Quantum Max Cut on a triangulated polyhedron with 10 vertices

On 10 qubits, hᵢⱼ = (1 − SWAPᵢⱼ)/2 projects on a singlet. Bound the top eigenvalue λ of Σ hᵢⱼ over the 24 edges 1–2, 1–3, 1–8, 2–3, 2–6, 2–8, 3–4, 3–5, 3–6, 3–8, 3–9, 4–5, 4–9, 5–6, 5–9, 6–7, 6–8, 6–9, 7–8, 7–9, 7–10, 8–9, 8–10, 9–10.

Bounds are rounded outwards (lower ones down, upper ones up). Percentages come from the printed bounds, and the share of λ that the matching achieves is rounded down.

Any state's score bounds λ from below. A maximum cut, {1,2,4,6,9,10} | {3,5,7,8}, misses 1–2, 2–6, 3–5, 3–8, 4–9, 6–9, 7–8, 9–10, and scores 16/2 as a product state. Singlets on the matching 1–8, 2–6, 3–9, 4–5, 7–10 leave 1/4 on the other edges, and score 5 + 19/4 = 9.75.

From above, a star of d edges has Σh ≤ (d+1)/2, so the positive parts of 2⟨h⟩ − 1 form a fractional matching. Its dual, yᵢ + yⱼ ≥ 1 with y = 1/2 on every vertex, gives λ ≤ (24 + 5)/2 = 14.5.

Squares of Hermitian operators are nonnegative, and expand by h² = h and {hᵢⱼ, hᵢₖ} = (hᵢⱼ + hᵢₖ − hⱼₖ)/2. Images are under the 6 symmetries generated by (3 8)(4 10)(5 7) and (1 4)(2 5)(8 9).
  (10 − 6(h₁,₂ + h₂,₃ + h₂,₈) − 5h₂,₆)² = 100 − 33(h₁,₂ + h₂,₃ + h₂,₈) − 30h₂,₆ − 18(h₁,₃ + h₁,₈ + h₃,₈) − 15(h₁,₆ + h₃,₆ + h₆,₈), weight 6, 3 images
  (3 − (h₂,₆ + h₃,₆ + h₅,₆ + h₆,₇ + h₆,₈ + h₆,₉))² ≤ 9 − 2.5(h₂,₆ + h₃,₆ + h₅,₆ + h₆,₇ + h₆,₈ + h₆,₉) − 0.5(h₂,₃ + h₂,₈ + h₃,₅ + h₃,₈ + h₃,₉ + h₅,₉ + h₇,₈ + h₇,₉ + h₈,₉) (non-edges dropped), weight 12
  (3 − 2(h₁,₂ + h₁,₃ + h₂,₃))² = 9 − 6(h₁,₂ + h₁,₃ + h₂,₃), weight 1, 6 images
  (3 − 2(h₁,₃ + h₁,₈ + h₃,₈))² = 9 − 6(h₁,₃ + h₁,₈ + h₃,₈), weight 16, 3 images
The weighted sum is ≥ 0, with constant 3×6×100 + 12×9 + 6×9 + 3×16×9 = 2394. Dropping non-edges, each coefficient of −h should reach 210:
  1–2, 4–5, 7–10: 6×33 + 2×6 = 210
  1–3, 1–8, 3–4, 4–9, 8–10, 9–10: 6×18 + 6 + 16×6 = 210
  2–3, 2–8, 3–5, 5–9, 7–8, 7–9: 6×33 + 12×0.5 + 6 = 210
  2–6, 5–6, 6–7: 6×30 + 12×2.5 = 210
  3–6, 6–8, 6–9: 2×6×15 + 12×2.5 = 210
  3–8, 3–9, 8–9: 6×18 + 12×0.5 + 16×6 = 210
So λ ≤ 2394/210 = 11.4.

Diagonalization certifies 10.49933 ≤ λ ≤ 10.49934. Measured from the lower end, the stars are 38% off and these squares 8.6%. At level k of a hierarchy, a semidefinite program finds the best sum of squares of degree-k polynomials in Paulis or swaps:
  Pauli level 1 (12 moments): λ ≤ 12.8151, 22% off
  swap level 1 (132 moments): λ ≤ 10.7565, 2.4% off
  Pauli level 2 (132 moments): λ ≤ 10.6573, 1.5% off
  swap level 1 plus products of two edges (648 moments, 1 s): λ ≤ 10.49934, <0.001% off

Uncertified ⟨h⟩ at swap level 1 (in brackets, one of several top eigenstates, symmetrized), for one edge of each symmetry class: 0.66 (0.72) on 1–2, 0.50 (0.45) on 1–3, 0.32 (0.26) on 2–3, 0.62 (0.59) on 2–6, 0.31 (0.34) on 3–6, 0.38 (0.43) on 3–8.

Total spin 5 scores 0. For each lower total spin S, the top eigenvalue, and its bound from swap level 1 with ⟨hS²⟩ = S(S+1)⟨h⟩ imposed:
  S = 4, irrep [9,1], dimension 10 − 1 = 9: x/2 ≈ 4.173, where x³ − 15x² + 65x − 79 = 0; bound 4.183
  S = 3, irrep [8,2], dimension 45 − 10 = 35: 7.224; bound 7.330
  S = 2, irrep [7,3], dimension 120 − 45 = 75: 9.154; bound 9.381
  S = 1, irrep [6,4], dimension 210 − 120 = 90: 10.098; bound 10.411
  S = 0, irrep [5,5], dimension 252 − 210 = 42: 10.499; bound 10.712
Only S = 0 has a bound reaching λ.

By the printed squares alone, the matching achieves 9.75/11.4 ≥ 85.5% of λ.